The mixture A₃B₂C in a one-dimensional trap, with Gaussian forces

Three bosons A of mass 3, two bosons B of mass 6 and one particle C of mass 1 move in ℝ, each with p²/2m + ½mx² (ħ = ω = 1). A pair at distance r has V = −4 exp(−r²) for AA, V = −6 exp(−r²) for AB, V = −2 exp(−r²) for AC, V = 2 exp(−r²) for BB and V = 2 exp(−r²) for BC. E is the ground-state energy.

Bounds, including those on the pairs' levels, are rounded outwards (lower ones down, upper ones up). The gap and percentages come from the printed numbers.

The total mass is 9 + 12 + 1 = 22. Post's identity makes H − 1/2 a sum of pair terms ½wp² + ½kr² + V, with k = mm′/22 and w = (m + m′)²/(22mm′). Bazley's projection certifies their levels.
pair | number | k | w | √(wk) | first order | level ≥
AA | 3 | 9/22 | 2/11 | 0.2727 | 0.1364 − 3.0984 | −3.4142
AB | 6 | 9/11 | 9/44 | 0.40909 | 0.2045 − 4.8990 | −5.2262
AC | 3 | 3/22 | 8/33 | 0.1818 | 0.0909 − 1.3093 | −1.5432
BB | 1 | 18/11 | 2/11 | 0.54545 | 0.2727 + 1.7321 | 1.8161
BC | 2 | 3/11 | 49/132 | 0.3182 | 0.1591 + 1.3587 | 0.8409
So E ≥ 0.5 − 3 × 3.4142 − 6 × 5.2262 − 3 × 1.5432 + 1.8161 + 2 × 0.8409 = −42.2315.

The internal kinetic energy of A₃ and B₂ can be reshared, since any normalized mix of pᵢ − P/N, pⱼ − P′/N′ and two species' relative momentum is conjugate to r, with P and P′ their total momenta. A share s from N bosons of total mass M gives like pairs w = 4s/M, and n unlike pairs √w = Σ√(s(N − 1)²/Mn) + √((M + M′)²/22MM′n). A gives 0.455 (was 9/22) to AA, 0.482 (was 6/11) to AB and 0.063 (was 1/22) to AC; B gives 0.867 (was 9/22) to AB, 0.107 (was 6/11) to BB and 0.026 (was 1/22) to BC (0.67 s to optimize).
pair | w, rounded down | √(wk) | first order | level ≥
AA | 0.455 × 4/9 ≥ 0.20222 | 0.2876 | 0.1438 − 3.0651 | −3.3840
AB | [√(0.482 × 2/27) + √(0.867 × 1/72) + √(49/1584)]² ≥ 0.22521 | 0.42926 | 0.2146 − 4.8592 | −5.1899
AC | [√(0.063 × 4/27) + √(50/297)]² ≥ 0.25696 | 0.1872 | 0.0936 − 1.2984 | −1.5310
BB | 0.107 × 1/3 ≥ 0.035666 | 0.2416 | 0.1208 + 1.8669 | 1.7004
BC | [√(0.026 × 1/24) + √(169/528)]² ≥ 0.35840 | 0.3126 | 0.1563 + 1.3651 | 0.8357
Now E ≥ 0.5 − 3 × 3.3840 − 6 × 5.1899 − 3 × 1.5310 + 1.7004 + 2 × 0.8357 = −42.0126.

From above take exp(−½Σar²), with a = 1.7 for AA, 2.9 for AB, 0.53 for AC, 1.9 for BB and 0.013 for BC. A pair has ⟨r²⟩ = (1/2)R and ⟨exp(−r²)⟩ = (1 + R)^(−1/2), where R is its resistance in a network of conductances a. Modes within A have stiffness 3 × 1.7 + 2 × 2.9 + 1 × 0.53 = 11.43 and within B have stiffness 3 × 2.9 + 2 × 1.9 + 1 × 0.013 = 12.513. Energies are rounded up.
pair | R | (1/4)a(1/m + 1/m′) | (1/4)kR | ⟨V⟩ | all such pairs
AA | 2/11.43 ≈ 0.1750 | 0.2834 | 0.0179 | −3.6901 | −10.1664
AB | (2/3)/11.43 + (1/2)/12.513 + 1/17.43 ≈ 0.1557 | 0.3625 | 0.0319 | −5.5812 | −31.1208
AC | (2/3)/11.43 + 1/1.61596 ≈ 0.6772 | 0.1767 | 0.0231 | −1.5443 | −4.0335
BB | 2/12.513 ≈ 0.15983 | 0.1584 | 0.0654 | 1.8571 | 2.0809
BC | (1/2)/12.513 + 1/1.483 ≈ 0.7143 | 0.0038 | 0.0488 | 1.5276 | 3.1604
With the centre of mass, E ≤ −39.5794.

So −42.0126 ≤ E ≤ −39.5794. The gap 2.4332 is 4.5% of the trial state's Σ|⟨V⟩| = 54.1, and resharing closed 8% of Post's. Gaussians of the unrounded widths overshoot the reshared levels by totals of 0.0022 for AA, 0.0136 for AB, 0.3140 for AC, 0.2779 for BB and 1.7323 for BC, leaving 0.0932 for the trial state's extra kinetic energy and rounding. Attraction wins, as E is below the free 3. Without the trap this state has internal energy −40.556 or less, so some of the atoms bind by themselves.

Changing only AB gives:
V for AB | A's share to AB | Post | reshared | upper
6 exp(−r²) | 0.263 | 0.921 | 1.152 | 12.059
−3 exp(−r²) | 0.33 | −25.532 | −25.327 | −22.994
−12 exp(−r²) | 0.643 | −76.338 | −75.953 | −73.432